Choosing moments to bound the energy of an open chain of 15 sites in the Hubbard model

The 15 sites have one orbital each, and the 14 bonds are 1–2–…–15. The Hamiltonian is H = −t Σ hᵢⱼ + U Σ nᵢ↑nᵢ↓, where hᵢⱼ = Σσ (c†ᵢσ cⱼσ + h.c.) hops along a bond. Here t = 1 and U = 6, so energies are in units of t.

E₀ is the lowest energy of this finite lattice model with 14 electrons. Which of nine families of constraints raise a lower bound on it most?

Bounds are rounded outwards (lower ones down, upper ones up), and in the table of candidates, shares between 1.5% and 2% are rounded down. Unless stated otherwise, gaps and percentages come from the printed numbers.

The one-electron levels are ±1.962, ±1.848, ±1.663, ±1.414, ±1.111, ±0.765, ±0.390 and 0, so 14 free electrons close a shell below a gap of 0.390, at a total of −18.31. With the interaction, the best determinant found, which breaks spin symmetry with |n↑ − n↓| up to 0.94, gives E₀ ≤ −5.4077, and a matrix-product state of bond dimension 200 gives E₀ ≤ −7.5080. Their difference, 2.1003, serves as the correlation energy.

A ground state makes the matrix ⟨A†B⟩ positive semidefinite for A, B in any list of operators, and has ⟨A†(Σnᵢ − 14)⟩ = 0, so the least ⟨H⟩ under these conditions is a lower bound. The first list has 1, cᵢσ, nᵢ, nᵢ↑nᵢ↓, cᵢ↑cᵢ↓, the spins Sᵢ and their adjoints. Averaging over spin rotations and the twofold symmetry of H leaves 401 unknown moments, and the bound is −18.3064, which up to rounding is no better than dropping the interaction. No state has the optimal moments found. They make site 2 empty, single and double with probabilities p₀ = 0.0002, p₁ = 0.9998 and p₂ = 0.0000, for which Cauchy–Schwarz limits √(⟨h₁₂⟩² + ⟨h₂₃⟩²) to √(8p₁)(√p₀ + √p₂) = 0.04, yet they have √(1.681² + 1.035²) = 1.97.

At site 2 the equations of motion are
  [c₂↑, H] = −c₁↑ − c₃↑ + 6n₂↓c₂↑,
  [n₂↓c₂↑, H] = 6n₂↓c₂↑ − (n₂↓c₁↑ − S⁻₂c₁↓ + c†₁↓c₂↑c₂↓) − (n₂↓c₃↑ − S⁻₂c₃↓ + c†₃↓c₂↑c₂↓).
They suggest some of these nine candidates, each taken together with adjoints, spin-rotated images and i ↔ j:
- Hubbard operators: nᵢ↓cᵢ↑ on the 15 sites
- bond hops: c†ᵢσ cⱼσ′ on the 14 bonds
- bond pairs: cᵢσ cⱼσ′ on the 14 bonds
- spin-dressed electrons: Sᶻᵢcⱼ↑ + S⁻ᵢcⱼ↓ on the 14 bonds
- charge-dressed electrons: nᵢcⱼ↑ on the 14 bonds
- spin-3/2 operators: S⁺ᵢcⱼ↓ on the 14 bonds
- spin-dressed Hubbard operators: Sᶻᵢ(nⱼ↓ − ½)cⱼ↑ + S⁻ᵢ(nⱼ↑ − ½)cⱼ↓ on the 14 bonds
- distant spin dressings: Sᶻᵢcₖ↑ + S⁻ᵢcₖ↓ on the 13 pairs i, k two bonds apart
- three-site density matrices: ρ ⪰ 0 on the 13 connected triples

Each round tries every candidate left. The table gives the share of the remaining gap that it closes, and the best is kept. A row ends when its family is kept, and too large means over 3500 moments. Nothing tried in round 6 reaches 2%, so we stop there. Figures for sets whose bounds aren't printed use unrounded values.

candidate | round 1 | round 2 | round 3 | round 4 | round 5 | round 6
Hubbard operators | 82% | 29% | 28%
bond hops | 78% | 10% | 2% | 0% | 0% | too large
bond pairs | 54% | 18% | 9% | 3% | 0% | 0%
spin-dressed electrons | 0% | 32%
charge-dressed electrons | 59% | <0.1% | 1.7% | 5% | 7% | too large
spin-3/2 operators | 0% | 16% | 1% | 0% | 0% | 0%
spin-dressed Hubbard operators | 0% | 0% | 21% | 35%
distant spin dressings | 0% | 0% | 7% | 12% | 23%
three-site density matrices | 89%

round | added | moments | largest block | seconds for the kept set | E₀ ≥ | gap/correlation energy
1 | three-site density matrices | 892 | 16 | 0.5 | −8.6809 | 56%
2 | spin-dressed electrons | 1210 | 22 | 1.4 | −8.3088 | 38%
3 | Hubbard operators | 1486 | 30 | 1.9 | −8.0857 | 28%
4 | spin-dressed Hubbard operators | 2272 | 44 | 5.2 | −7.8863 | 18%
5 | distant spin dressings | 3317 | 57 | 14 | −7.7987 | 14%

The spin-dressed electrons work together with the three-site density matrices: they raise the bound by under 0.001 in round 1, but by 0.3721 in round 2. Once the three-site density matrices are in, the gain from Hubbard operators falls from 8.877 to 0.338. Leaving one family out of the final set multiplies its gap by 1.78 (three-site density matrices), 1.99 (spin-dressed electrons), 1.77 (Hubbard operators), 1.74 (spin-dressed Hubbard operators) and 1.30 (distant spin dressings).

Here are some uncertified moments of the optima found, beside the symmetry-averaged trial state's.

moment | round 1 | round 2 | round 5 | trial state
⟨n₁⟩ | 0.945 | 0.961 | 0.979 | 0.984
⟨n₂⟩ | 0.957 | 0.957 | 0.968 | 0.976
⟨n₃⟩ | 0.944 | 0.944 | 0.941 | 0.948
⟨n₄⟩ | 0.943 | 0.929 | 0.932 | 0.942
⟨n₅⟩ | 0.922 | 0.920 | 0.912 | 0.908
⟨n₆⟩ | 0.923 | 0.917 | 0.912 | 0.911
⟨n₇⟩ | 0.908 | 0.914 | 0.903 | 0.882
⟨n₁↑n₁↓⟩ | 0.031 | 0.033 | 0.035 | 0.037
⟨n₂↑n₂↓⟩ | 0.065 | 0.059 | 0.058 | 0.057
⟨n₃↑n₃↓⟩ | 0.063 | 0.059 | 0.054 | 0.052
⟨n₄↑n₄↓⟩ | 0.067 | 0.056 | 0.056 | 0.055
⟨n₅↑n₅↓⟩ | 0.064 | 0.056 | 0.053 | 0.049
⟨n₆↑n₆↓⟩ | 0.066 | 0.056 | 0.054 | 0.053
⟨n₇↑n₇↓⟩ | 0.063 | 0.054 | 0.051 | 0.048
⟨h₁₂⟩ | 0.933 | 0.941 | 0.951 | 1.010
⟨h₂₃⟩ | 0.964 | 0.864 | 0.761 | 0.643
⟨h₃₄⟩ | 1.006 | 0.969 | 0.930 | 0.941
⟨h₄₅⟩ | 1.025 | 0.919 | 0.859 | 0.759
⟨h₅₆⟩ | 1.037 | 0.967 | 0.924 | 0.926
⟨h₆₇⟩ | 1.045 | 0.940 | 0.894 | 0.843
⟨h₇₈⟩ | 1.049 | 0.956 | 0.909 | 0.899
⟨S₁·S₂⟩ | −0.413 | −0.466 | −0.497 | −0.561
⟨S₂·S₃⟩ | −0.358 | −0.309 | −0.297 | −0.224
⟨S₃·S₄⟩ | −0.370 | −0.368 | −0.397 | −0.430
⟨S₄·S₅⟩ | −0.353 | −0.306 | −0.313 | −0.254
⟨S₅·S₆⟩ | −0.353 | −0.337 | −0.350 | −0.360
⟨S₆·S₇⟩ | −0.345 | −0.311 | −0.321 | −0.274

With the multipliers checked in interval arithmetic, the families kept give −7.7987 ≤ E₀ ≤ −7.5080. For other values of U, here is the bracket with the first list and Hubbard operators, and the share of it that one more family closes.

U | −8 | −2 | 1 | 2 | 4 | 8 | 16
E₀ ≤ | −60.685 | −26.061 | −15.309 | −12.869 | −9.484 | −6.299 | −4.231
E₀ ≥ | −61.948 | −26.789 | −15.598 | −13.656 | −11.048 | −8.360 | −6.333
bond hops | 1% | 5% | 1% | 5% | 4% | 1% | 0.4%
bond pairs | 0% | 0% | 0% | 0% | 0% | 0% | 0%
spin-dressed electrons | 12% | 20% | 48% | 48% | 44% | 43% | 45%
charge-dressed electrons | 19% | 18% | 16% | 13% | 11% | 15% | 32%
spin-3/2 operators | 0% | 0% | 0% | 0% | 0% | 0% | 0%
spin-dressed Hubbard operators | 9% | 13% | 10% | 10% | 8% | 11% | 21%
distant spin dressings | 3% | 22% | 42% | 35% | 29% | 26% | 23%
three-site density matrices | 48% | 20% | 20% | 30% | 45% | 65% | 83%